The dipole moment μ_z of iminoborane from energy bounds alone

Iminoborane, HBNH, is linear, in the order H–B–N–H′ along z. It has B–H = 1.18 Å, B–N = 1.24 Å and N–H′ = 1.00 Å. Ĥ is the Coulomb Hamiltonian of 8 electrons (6 more are frozen) in 9 orbitals: 4σ² 5σ² 1π⁴ of Hartree–Fock (RHF) in cc-pVDZ, and the 5 virtual combinations closest to the STO-3G space. Its rounded integrals define a finite-basis problem, not the continuum one. Energies are in mEh, with totals counted from E(RHF) = −80.300 Eh. The Fock levels are 4σ −730 (57% on N), 5σ −606, 1π −421 (72% on N), 2π 336 (73% on B), 6σ 464 (40% on B), 7σ 627 (39% on H′) and 8σ 1262 (53% on B). Percentages are uncertified weights of orbitals on atoms and, below, of vectors in excitations i → a of the RHF determinant (only the largest are listed).

ψ is the lowest of 1436 ¹A₁ states (in C₂v), and A is the dipole moment μ_z, Σqz over all charges q, about the centre of nuclear charge (in D). Operators are projected on these states. Enclose ⟨A⟩ in ψ from the concavity of the lowest energy of Ĥ + λA, using a sharp floor under the second level and these trial states, found anew at each λ in fixed orbitals: configuration interaction truncated by excitation rank. Bounds are rounded outwards. Widths are taken from the printed bounds; other table entries, intermediate steps and diagnostics use unrounded values.

As exceptions, the worked example's bounds on ⟨A⟩, its δ, each λ* and ratios quoted in the text come from the printed numbers. The Ritz bound U is rounded up, and Temple's L down.

Shell by shell, RHF gives −3.073 (frozen electrons) − 2×2.934 (4σ) + 2×6.872 (5σ) − 4×1.229 (1π) ≈ −0.11. A's spectrum lies between A₋ = −35.1 and A₊ = 40.3. With ψ as a trial state, the lowest ¹A₁ level of Ĥ + λ(A + 0.1) obeys E₀(λ) ≤ E₀(0) + λ(⟨A⟩ + 0.1). So ⟨A⟩ is enclosed by a Ritz bound U ≥ E₀(0) and Temple's L = E − σ²/(β − E) ≤ E₀(±λ), where E and σ are a trial state's mean energy and spread. β is the second level (at λ = 0, 93% 1π → 2π) rounded down, and is proved by an untimed Cholesky factorization after lifting the lowest state. λ is in mEh per D.

CISDT (298 functions) has U = −89.7. At λ = 20, L = −101.67 − 89.993²/(294 + 101.67) ≈ −122.2, so ⟨A⟩ ≥ −0.1 + (−122.2 + 89.7)/20 ≈ −1.8. At λ = −20, L = −120.60 − 120.54²/(229 + 120.60) ≈ −162.2, so ⟨A⟩ ≤ −0.1 + (−89.7 + 162.2)/20 ≈ 3.6.
λ | E | σ | β | L | ⟨A⟩
−100 | −654.7 | 170 | −350 | −749.5 | ≤ 6.5
−50 | −246.5 | 132 | 88 | −298.4 | ≤ 4.1
−20 | −120.6 | 121 | 229 | −162.2 | ≤ 3.6
−10 | −99.8 | 114 | 257 | −136.1 | ≤ 4.6
−5 | −93.5 | 110 | 268 | −126.8 | ≤ 7.4
0 | −89.8 | 105 | 277 | −120.2 | –
5 | −88.8 | 101 | 285 | −116.2 | ≥ −5.4
10 | −90.4 | 97.0 | 290 | −115.2 | ≥ −2.7
20 | −101.7 | 90.0 | 294 | −122.2 | ≥ −1.8
50 | −199.0 | 86.4 | 187 | −218.4 | ≥ −2.7
100 | −596.3 | 139 | −492 | −781.6 | ≥ −7.1

Summed over excited states, the uncertified curvature −E₀″(0) is χ = 2×3.59²/586 (78% 1π → 2π) + 2×3.47²/728 (80% 5σ → 6σ) + 2×3.23²/824 (59% 4σ → 6σ) + 2×1.09²/1005 (73% 4σ → 7σ) + … ≈ 0.107. If the uncertainty δ = U − L(0) = 30.5 and χ stayed constant, ±λ would give a width of 2δ/λ + χλ, which is least, 5.1, at λ* = √(61.0/0.107) ≈ 24. Of the actual 5.4, rounding aside, about 52% comes from the errors of L, 41% from curvature and the rest from the error of U. Upper bounds E cannot replace L: doing so at λ = ±0.5 would claim [0.344, 0.397], and miss the true 0.436.

For each trial space, trying round λ in a range set by λ*, the excitation gap and A's spread, and with the width in units of 0.550, the distance from RHF's −0.114 to the uncertified true 0.436:
trial | dimension | ms each | δ | λ* | best λ tried | lower | upper | width
RHF | 1 | <0.1 | 580 | 100 | 50, −20 | −31 | 40 | 130
CISD | 78 | 0.8 | 52 | 31 | ±20 | −3.9 | 4.3 | 15
CISDT | 298 | 7 | 30 | 24 | ±20 | −1.8 | 3.6 | 9.8
CISDTQ | 751 | 65 | 3.1 | 7.6 | ±10 | −0.5 | 1.3 | 3.3
CISDTQ5 | 1163 | 170 | 0.48 | 3.0 | ±2 | 0.10 | 0.80 | 1.3
CISDTQ56 | 1380 | 260 | 0.036 | 0.82 | ±1 | 0.34 | 0.53 | 0.35

From CISDT to CISDTQ56, δ shrinks 830-fold and the width 28-fold. The RHF value, −0.114, is first excluded by CISDTQ5, and CISDTQ56 proves that correlation in this space raises ⟨A⟩ by 0.45 to 0.65 D. ⟨A⟩ is positive, as CISDTQ5 is the first to prove, so that the H end is the negative one; RHF has it wrong. Of the uncertified shift, 0.550, changes of occupation (chiefly 4σ −0.018, 5σ −0.022, 1π −0.087, 2π +0.087 and 6σ +0.016) supply 0.193. The other 0.357 is off-diagonal, A_pq times the density matrix, with its largest terms from 1π–2π (4×2.57×0.0343 ≈ 0.35), 6σ–7σ (2×5.68×0.00583 ≈ 0.066) and 5σ–6σ (2×2.35×(−0.0123) ≈ −0.058).

Varying B–N, with new orbitals but λ kept near its best value above, CISDTQ56 gives:
B–N | RHF value | β − U | δ | λ | lower | upper
1.10 Å | 0.49 | 461 | 0.014 | ±0.5 | 0.78 | 0.89
1.24 Å | −0.11 | 370 | 0.036 | ±1 | 0.34 | 0.53
1.50 Å | −1.27 | 246 | 0.17 | ±2 | −0.45 | 0.00
1.70 Å | −2.12 | 180 | 0.44 | ±2 | −0.98 | −0.20
2.00 Å | −3.27 | 113 | 1.6 | ±5 | −1.8 | 0.0

So ⟨A⟩ falls at each step up to 1.50 Å, and it has opposite signs at 1.24 Å and 1.70 Å.